Casimir bounds for spins 3/2 on a ring of 8 with a dangling site on each vertex

All 16 sites have spin s = 3/2. H = Σ J Sᵢ·Sⱼ over 16 bonds:
J = 3 on 1–9, 2–10, 3–11, 4–12, 5–13, 6–14, 7–15, 8–16
J = 1 on 1–2, 1–8, 2–3, 3–4, 4–5, 5–6, 6–7, 7–8
Bound E₀, the lowest of its 4.3×10⁹ energies, by splitting H into solvable pieces.

Bounds are rounded outwards (lower ones down, upper ones up). Gaps, the slack and its shares come from the printed numbers.

If H is a sum of pieces, E₀ is at least the sum of their lowest eigenvalues. S(A) sums the spins on the sites A, so S(A)² = Σ s(s+1) + 2Σ Sᵢ·Sⱼ. Two such spins of sizes a and b, coupled to c (written a ⊗ b → c), have S(A)·S(B) = [c(c+1) − a(a+1) − b(b+1)]/2. Images are under the 16 symmetries generated by (2 8)(3 7)(4 6)(10 16)(11 15)(12 14) and (1 2 3 4 5 6 7 8)(9 10 11 12 13 14 15 16).

Minimizing each bond, E₀ ≥ −8×(3/2)×(3/2 + 1) − 8×3×(3/2)×(3/2 + 1) = −120. That would need S₁·S(2,8,9) = −3×3.75 = −11.25, below its minimum −8.25.

A star is a site with some of its neighbours. A linear program shares the couplings among stars:
  0.5 S₁·S(2,9) ≥ −0.5×(3/2)×(3 + 1) = −3 [16 images]
  2 S₁·S₉ ≥ −2×(3/2)×(3/2 + 1) = −7.5; likewise S₂·S₁₀, S₃·S₁₁, S₄·S₁₂, S₅·S₁₃, S₆·S₁₄, S₇·S₁₅ and S₈·S₁₆
Pairs in several pieces get their full J: 2×0.5 = 1 on 1–2; 2 + 2×0.5 = 3 on 1–9 (and pairs equivalent by symmetry). So E₀ ≥ −16×3 − 8×7.5 = −108.

Any state's mean energy bounds E₀ from above. A collinear state with 2, 4, 6, 8, 9, 11, 13, 15 down satisfies every bond and gives −8×6.75 − 8×2.25 = −72. In a coupled state Sᵢ acts as gᵢS(A) (projection theorem), with g = 1 at first. Joining A to B adds the energy K times the product S(A)·S(B), where K = Σ J gᵢgⱼ over the bonds between them:
  S₆ with S₁₄, 3/2 ⊗ 3/2 → 0: product (0 − 3.75 − 3.75)/2 = −3.75, K = 3, energy −11.25.
  S₅ with S₁₃, 3/2 ⊗ 3/2 → 0: product (0 − 3.75 − 3.75)/2 = −3.75, K = 3, energy −11.25.
  S₈ with S₁₆, 3/2 ⊗ 3/2 → 0: product (0 − 3.75 − 3.75)/2 = −3.75, K = 3, energy −11.25.
  S₂ with S₁₀, 3/2 ⊗ 3/2 → 0: product (0 − 3.75 − 3.75)/2 = −3.75, K = 3, energy −11.25.
  S₄ with S₁₂, 3/2 ⊗ 3/2 → 0: product (0 − 3.75 − 3.75)/2 = −3.75, K = 3, energy −11.25.
  S₁ with S₉, 3/2 ⊗ 3/2 → 0: product (0 − 3.75 − 3.75)/2 = −3.75, K = 3, energy −11.25.
  S₇ with S₁₅, 3/2 ⊗ 3/2 → 0: product (0 − 3.75 − 3.75)/2 = −3.75, K = 3, energy −11.25.
  S₃ with S₁₁, 3/2 ⊗ 3/2 → 0: product (0 − 3.75 − 3.75)/2 = −3.75, K = 3, energy −11.25.
So E₀ ≤ −8×11.25 = −90, with S = 0.

method | certified E₀ | relative gap to −96.227
16 bonds | ≥ −120.000 | 25%
+ 32 stars | ≥ −108.000 | 12%
+ mixtures of S(A)², S(B)², S(A)·S(B) on pairs, ≤ 6 connected sites, stars or bicliques (<0.1 s) | ≥ −108.000 | 12%
SDP, ⟨O†O⟩ ≥ 0 for O linear in the spins (13 moments, <0.1 s) | ≥ −120.001 | 25%
SDP, O quadratic (529 moments, 1 s) | ≥ −96.915 | 0.71%
collinear | ≤ −72.000 | 25%
coupled | ≤ −90.000 | 6.5%
matrix-product state (80 multiplets kept, S = 0, 2 s) | ≤ −96.227 | 0

Uncertified ⟨Sᵢ·Sⱼ⟩, averaged over images, in the matrix-product state (coupled state in brackets): −1.49 (0.00) on 1–2, −3.51 (−3.75) on 1–9. The last split's slack, −96.227 + 108 = 11.773, divides among its pieces by how far their means in that state (from unrounded correlations) exceed their minima:
piece | mean | minimum | share with images
0.5 S₁·S(2,9) | −2.502 | −3 | 68%
2 S₁·S₉ | −7.024 | −7.5 | 32%